Lower bounds from spin-reflection positivity for a seven-site cluster with nine bonds in the Hubbard model

The seven sites have one orbital each, and the nine bonds are 1–2–…–7, 1–6, 2–5 and 3–6. The Hamiltonian is H = −t Σ hᵢⱼ + U Σ nᵢ↑nᵢ↓, where hᵢⱼ = Σσ (c†ᵢσ cⱼσ + h.c.) hops along a bond. Here t = 1 and U = 8, so energies are in units of t.

E(M) is the lowest energy of this finite lattice model with seven electrons and Sᶻ = M, that is, with total spin at least M. We certify these energies and the spin gap.

Bounds are rounded outwards (lower ones down, upper ones up), unless marked ≈. Differences and percentages come from the printed numbers, and errors marked < are rounded up.

Sites 1, 3, 5 and 7 form one sublattice, against three in the other, and we start from half the difference, M = 1/2. Exchange particles and holes for the down spins, with a sign on one sublattice. A state becomes a 35×35 matrix W, indexed by the occupations a of four up electrons and b of four down holes. H acts as L(W) = TW + WT + D∘W, where T is the spinless hopping, ∘ multiplies entries, and D(a, b) = 32 − 8a·b. The cross term is minus a Gram matrix.

Replacing a Hermitian W by |W| can't raise that term and changes no other, so some lowest state has W₀ ⪰ 0 (Lieb). If W ≻ 0 and L(W) ⪰ eW, then E(1/2) tr(W₀W) = tr(W₀L(W)) ≥ e tr(W₀W). This matrix form of Barta's bound needs only 35×35 factorizations for 1,225 amplitudes. The one-electron levels are ±2.809, ±0.886, ±0.568 and 0. W = 1 has L(W) = 2T, so the lowest four give e ≈ 2×(−4.263) = −8.526. The best determinant found gives −2.11615 and a converged Lanczos vector −2.56140. Errors below are measured from the latter, as shares of the correlation energy between the two, 0.44525.

The matrix exp(−βT) is a projected spin-density-wave state, and multiplying its entries by exp(−gD), a Gutzwiller factor, keeps it positive. With tr W² = 1 and δ = 10⁻⁷ added to the diagonal, the largest e and the Rayleigh quotient bracket E(1/2) (a dash is below −100):

β | g = 0 | g = 0.05 | g = 0.1 | g = 0.2 | g = 0.3
0.1 | [−5.7, −1.60] | [−6.5, −1.1] | [−7.1, −0.8] | [−7.9, −0.3] | [−8.3, −0.1]
0.2 | [−3.7, −2.27] | [−4.9, −1.92] | [−5.9, −1.4] | [−7.3, −0.7] | [−8.0, −0.3]
0.3 | [−10.1, −2.24] | [−3.6, −2.29] | [−4.9, −1.91] | [−6.7, −1.0] | [−7.7, −0.5]
0.5 | [−43, −1.3] | [−7.6, −2.30] | [−3.41, −2.34] | [−5.8, −1.4] | [−7.2, −0.7]
1 | [–, 1.2] | [−21, −1.2] | [−6.1, −2.29] | [−4.8, −1.93] | [−6.5, −1.0]
2 | [–, 3.5] | [−33, 0.3] | [−11.5, −1.58] | [−5.6, −2.02] | [−6.2, −1.2]

The best lower bound here, at β = 0.5 and g = 0.1, errs by 191%, and the best upper bound, at the same point, by 50%. Lanczos vectors grown from W = 1 needn't be positive, so δ is tuned for their lower bounds.

steps | least eigenvalue of W | δ | E(1/2) ≥ | error | E(1/2) ≤ | error
4 | 0.04 | 0.03 | −3.40 | 188% | −2.380 | 41%
8 | 0.02 | 0.03 | −3.05 | 110% | −2.518 | 9.7%
12 | 0.03 | 0.003 | −2.99 | 96% | −2.548 | 3.0%
16 | 0.02 | 0.003 | −2.78 | 49% | −2.5600 | 0.31%
24 | 0.02 | 3×10⁻⁴ | −2.581 | 4.4% | −2.56140 | <0.003%
32 | 0.02 | 3×10⁻⁵ | −2.5634 | 0.45% | −2.56140 | <0.003%

After 89 Lanczos steps, W's eigenvalues begin 0.672, 0.291, 0.266, 0.257 and 0.234. With δ = 10⁻⁷ it proves −2.56142 ≤ E(1/2) ≤ −2.56140, in 0.05 s. Other sectors go the same way.

M | size of W | free electrons | E(M) ≥ | E(M) ≤ | E(M) − E(M − 1)
1/2 | 35 | −8.526 | −2.5615 | −2.5614 | –
3/2 | 21 | −7.390 | −2.2100 | −2.2099 | [0.3514, 0.3516]
5/2 | 7 | −5.618 | −1.5458 | −1.5457 | [0.6641, 0.6643]
7/2 | 1 | 0.000 | 0.0000 | 0.0000 | [1.5457, 1.5458]

So the ground state is a doublet, and the lowest state of higher spin is 0.3514 to 0.3516 above it, against 1.136 for free electrons.